Critical couplings of the well e^(−r) + e^(−6r), from Birman–Schwinger traces

In the continuum in three dimensions, H = −∇² − g v(r) (ħ = 1, mass ½), with v(r) = e^(−r) + e^(−6r). Bound states with ℓ = 0 appear at couplings g₁ < g₂ < …. Bound the first two from the sums Tₙ = Σⱼ gⱼ⁻ⁿ, then repeat for v multiplied by e^(−r) and for v multiplied by r.

Bounds are rounded outwards (lower ones down, upper ones up). Percentages come from the printed numbers.

At zero energy the reduced radial function obeys f″ = −g v f. Starting from f(∞) = 1, it is regular when the Jost function D(g) = f(0) vanishes. In f = Σ(−g)ⁿfₙ, with f₀ = 1, each fₙ₊₁ is v fₙ integrated twice from infinity. With D = Σ(−g)ⁿdₙ:

v f₀ = e^(−r) + e^(−6r)
f₁ = e^(−r) + e^(−6r)/36
d₁ = 1 + 1/36 = 37/36 ≈ 1.027778
v f₁ = e^(−2r) + 37e^(−7r)/36 + e^(−12r)/36
f₂ = e^(−2r)/4 + 37e^(−7r)/1764 + e^(−12r)/5184
d₂ = 1/4 + 37/1764 + 1/5184 = 68881/254016 ≈ 0.2711680
v f₂ = e^(−3r)/4 + 239e^(−8r)/882 + 5377e^(−13r)/254016 + e^(−18r)/5184
f₃ = e^(−3r)/36 + 239e^(−8r)/56448 + 5377e^(−13r)/42928704 + e^(−18r)/1679616
d₃ = 1/36 + 239/56448 + 5377/42928704 + 1/1679616 ≈ 0.03213761
d₄ ≈ 0.002153909, d₅ ≈ 0.00009266998, d₆ ≈ 2.773997×10⁻⁶

Decimals are shown rounded, and later steps use unrounded values. D is the determinant Π(1 − g/gⱼ) of a positive kernel, so T₁ = d₁, T₂ = d₁T₁ − 2d₂, and so on by Newton's identities:

T₂ = 1369/1296 − 68881/127008 = 65281/127008 ≈ 0.5139912
T₃ = 2415397/4572288 − 2548597/9144576 + 446998843/4636300032 = 16368089/47309184 ≈ 0.3459812
T₄ ≈ 0.3555918 − 0.1393780 + 0.03303032 − 0.008615635 ≈ 0.2406285
T₅ ≈ 0.1682617, T₆ ≈ 0.1177754

Positivity means Tₙ^(−1/n) < g₁ < Tₙ₋₁/Tₙ. By Bonferroni's inequalities, the first zero of D cut off at order n is a lower bound for odd n and an upper one for even n. A validated node count gives 1.42832929 < g₁ < 1.42832930, and brackets give each printed bound's relative error, from the middle of that interval.

n | Tₙ^(−1/n) | Tₙ₋₁/Tₙ | zero at order n
1 | 0.97 (32%) | none | 0.97 (32%)
2 | 1.394 (2.4%) | 2.00 (40%) | none
3 | 1.4244 (0.28%) | 1.486 (4.0%) | 1.409 (1.4%)
4 | 1.42778 (0.038%) | 1.4379 (0.67%) | 1.4296 (0.089%)
5 | 1.428245 (0.0059%) | 1.4301 (0.12%) | 1.428275 (0.0038%)
6 | 1.428315 (0.0010%) | 1.42867 (0.024%) | 1.4283310 (0.00012%)

Four traces also define a 2×2 Ritz problem, (T₁ − gT₂)(T₃ − gT₄) = (T₂ − gT₃)², or g² − 17.46658g + 22.97781 = 0. Its roots G₁ ≈ 1.433116 and G₂ ≈ 16.033 give g₁ ≤ 1.4332, 2.0 times closer than T₃/T₄, and g₂ ≤ 16.04. Taking G₂⁻⁴ ≈ 0.0000151 out of T₄ raises that trace's bound from 1.427786 to g₁ ≥ 1.427808, which removes 4.0% of its error. Taking G₁⁻² ≈ 0.48690 out of T₂ gives g₂ ≥ 6.07, which is 17% below the node count's g₂ ≈ 7.2900.

For v multiplied by e^(−r):
v f₀ = e^(−2r) + e^(−7r)
f₁ = e^(−2r)/4 + e^(−7r)/49
d₁ = 1/4 + 1/49 = 53/196 ≈ 0.2704082
v f₁ = e^(−4r)/4 + 53e^(−9r)/196 + e^(−14r)/49
f₂ = e^(−4r)/64 + 53e^(−9r)/15876 + e^(−14r)/9604
d₂ = 1/64 + 53/15876 + 1/9604 = 237329/12446784 ≈ 0.01906750
v f₂ = e^(−6r)/64 + 4817e^(−11r)/254016 + 1339e^(−16r)/388962 + e^(−21r)/9604
f₃ = e^(−6r)/2304 + 4817e^(−11r)/30735936 + 1339e^(−16r)/99574272 + e^(−21r)/4235364
d₃ = 1/2304 + 4817/30735936 + 1339/99574272 + 1/4235364 ≈ 0.0006044332
d₄ ≈ 0.00001082863
T₂ = 2809/38416 − 237329/6223392 = 217729/6223392 ≈ 0.03498558
T₃ = 11539637/1219784832 − 12578437/2439569664 + 356842781/196791952896 ≈ 0.006117681
T₄ ≈ 0.00165427076 − 0.00066708746 + 0.00016344368 − 0.00004331451 ≈ 0.001107312
Then g² − 64.99122g + 327.4685 = 0, so 5.4820 ≤ g₁ ≤ 5.505 and, from T₂, 22.4 ≤ g₂ ≤ 59.5.

For v multiplied by r:
v f₀ = r e^(−r) + r e^(−6r)
f₁ = (2 + r)e^(−r) + (1/108 + r/36)e^(−6r)
d₁ = 2 + 1/108 = 217/108 ≈ 2.009259
v f₁ = (2r + r²)e^(−2r) + (217r/108 + 37r²/36)e^(−7r) + (r/108 + r²/36)e^(−12r)
f₂ = (7/8 + r + r²/4)e^(−2r) + (926/64827 + 1963r/37044 + 37r²/1764)e^(−7r) + (7/373248 + r/7776 + r²/5184)e^(−12r)
d₂ = 7/8 + 926/64827 + 7/373248 ≈ 0.8893029
d₃ ≈ 0.1688205, d₄ ≈ 0.01773591
T₂ = 47089/11664 − 796965223/448084224 ≈ 2.258517
T₃ ≈ 4.5379460 − 1.7868401 + 0.5064615 ≈ 3.257567
T₄ ≈ 6.545298 − 2.008506 + 0.339204 − 0.070944 ≈ 4.805052
Then g² − 9.550439g + 6.004655 = 0, so 0.67542 ≤ g₁ ≤ 0.6767 and, from T₂, 3.66 ≤ g₂ ≤ 8.88.

In these two cases node counts give g₁ ≈ 5.4843 and 0.67553, and g₂ ≈ 26.933 and 4.2789, so g₂/g₁ goes from 5.10 to 4.91 and 6.33. Bargmann's 1/T₁ now falls short of g₁ by 33% and 26%, and T₂^(−1/2) by 2.5% and 1.5%.